A particle in a polyiamond of 23 triangles

·· ▲A ·· ▲B ·· ·· ·· ··
▲C ▼D ▲E ▼F ▲G ▼H ▲I ··
▼J ▲K ▼L ▲M ▼N ▲O ▼P ▲Q
▲R ▼S ▲T ▼U ▲V ▼W ·· ··

These equilateral triangles of side 1 are joined along their common edges. Bound the lowest eigenvalue λ₁ of the continuum −∇² with hard walls. Which corners limit the accuracy?

Bounds are rounded outwards (lower ones down, upper ones up), and the tabulated levels μ are rounded down. Gaps come from the printed bounds.

The area is 23√3/4, so Faber–Krahn gives λ₁ ≥ 1.824. Along the three lattice directions, chord lengths ℓ are at most (4, 4, 4) in E and L; (4, 4, 3) in F, K and M; (4, 3, 3) in G, N, O, S, U and V. Each chord costs at least π²/ℓ², |∇ψ|² is 2/3 of the three squared derivatives' sum, and no triangle, listed or not, has a smaller Σ1/ℓ² than the first, so λ₁ ≥ (2π²/3)(1/16 + 1/16 + 1/16) ≥ 1.233.

Crouzeix–Raviart functions are linear on each triangle and match only at edge midpoints. Their lowest level μ obeys μu = 16u − 4s, where s sums u over the other edges of an edge's two triangles. By Collatz–Wielandt, the largest s/u for any positive u on the 27 inner edges bounds μ from below:

edge | u | s | s/u ≤
AD | 27 | 32 + 63 = 95 | 3.519
BF | 41 | 74 + 69 = 143 | 3.488
CD | 32 | 27 + 22 + 63 = 112 | 3.500
CJ | 22 | 32 + 44 = 76 | 3.455
DE | 63 | 27 + 32 + 74 + 88 = 221 | 3.508
EF | 74 | 41 + 63 + 88 + 69 = 261 | 3.528
EL | 88 | 63 + 74 + 79 + 95 = 311 | 3.535
FG | 69 | 41 + 74 + 49 + 80 = 244 | 3.537
GH | 49 | 69 + 80 + 21 = 170 | 3.470
GN | 80 | 69 + 49 + 92 + 73 = 283 | 3.538
HI | 21 | 49 + 25 = 74 | 3.524
IP | 25 | 21 + 45 + 20 = 86 | 3.440
JK | 44 | 22 + 79 + 52 = 153 | 3.478
KL | 79 | 88 + 44 + 52 + 95 = 279 | 3.532
KS | 52 | 44 + 79 + 25 + 34 = 182 | 3.500
LM | 95 | 88 + 79 + 92 + 77 = 336 | 3.537
MN | 92 | 80 + 95 + 77 + 73 = 325 | 3.533
MU | 77 | 95 + 92 + 43 + 41 = 271 | 3.520
NO | 73 | 80 + 92 + 45 + 40 = 257 | 3.521
OP | 45 | 25 + 73 + 40 + 20 = 158 | 3.512
OW | 40 | 73 + 45 + 23 = 141 | 3.525
PQ | 20 | 25 + 45 = 70 | 3.500
RS | 25 | 52 + 34 = 86 | 3.440
ST | 34 | 52 + 25 + 43 = 120 | 3.530
TU | 43 | 77 + 34 + 41 = 152 | 3.535
UV | 41 | 77 + 43 + 23 = 143 | 3.488
VW | 23 | 40 + 41 = 81 | 3.522

So μ ≥ 16 − 4×283/80 = 37/20, from GN. Liu's bound 1/λ₁ ≤ 1/μ + (0.1893h)² allows for what such functions miss on triangles of side h. With h = 1 it gives λ₁ ≥ 1.734. From above, take a continuous piecewise linear ψ with these values on the lattice with h = 1/2, where dots lie on the wall:

         ·       ·
       ·   ·   ·   ·
     ·   3   ·   4   ·   ·   ·
   ·   5   9  11  11   8   5   ·
 ·   5  11  16  18  16  11   5   ·
   ·   8  15  19  19  15   8   2   ·
     ·   9  15  16  14   8   ·   ·   ·
   ·   3   7   9   9   6   ·
 ·   ·   ·   ·   ·   ·   ·

With Σψ² = 3972 and Σψψ′ = 10274 over neighbouring pairs, λ₁ ≤ 32(11916 − 10274)/(11916 + 10274) ≤ 2.368. On finer meshes, the same two methods give:

h | edges | μ | lower | upper | gap/upper | time
1/2 | 123 | 2.094 | 2.055 | 2.361 | 13% | 10 ms
1/4 | 522 | 2.1606 | 2.150 | 2.252 | 4.5% | 30 ms
1/8 | 2148 | 2.1847 | 2.182 | 2.218 | 1.6% | 60 ms
1/16 | 8712 | 2.1937 | 2.193 | 2.206 | 0.59% | 0.4 s (also bounding λ₂ to λ₅)

The finest mesh also proves λ₂ ≥ ρ = 4.71. For a normalized trial state u of energy Λ < ρ and a field σ with div σ = −Λu, let η² = ∫|σ − ∇u|². Lehmann–Goerisch gives 1/λ₁ ≤ 1/Λ + ρη²/(Λ²(ρ − Λ)).

degree | triangles | η² | lower | upper Λ | gap/upper | time
2 | 92 | 0.022 | 2.174 | 2.2153 | 1.9% | 10 ms
4 | 92 | 0.0051 | 2.1930 | 2.2026 | 0.44% | 20 ms
2 | 172, graded | 0.00352 | 2.1959 | 2.20258 | 0.30% | 10 ms
4 | 252, graded | 2.5×10⁻⁵ | 2.199363 | 2.199410 | 0.0021% | 30 ms

At a corner of angle θ, ψ grows as r to the power 180°/θ. With degree 4 and no grading, the small triangles that touch singular corners hold these shares of η²:

corner shared by | angle | exponent | share
ABDEF | 300° | 3/5 | 72.6%
BFGH | 240° | 3/4 | 12.1%
JKRS | 240° | 3/4 | 8.1%
OPQW | 240° | 3/4 | 6.7%
the other three together | – | – | 0.2%

The rest of the mesh holds 0.3%.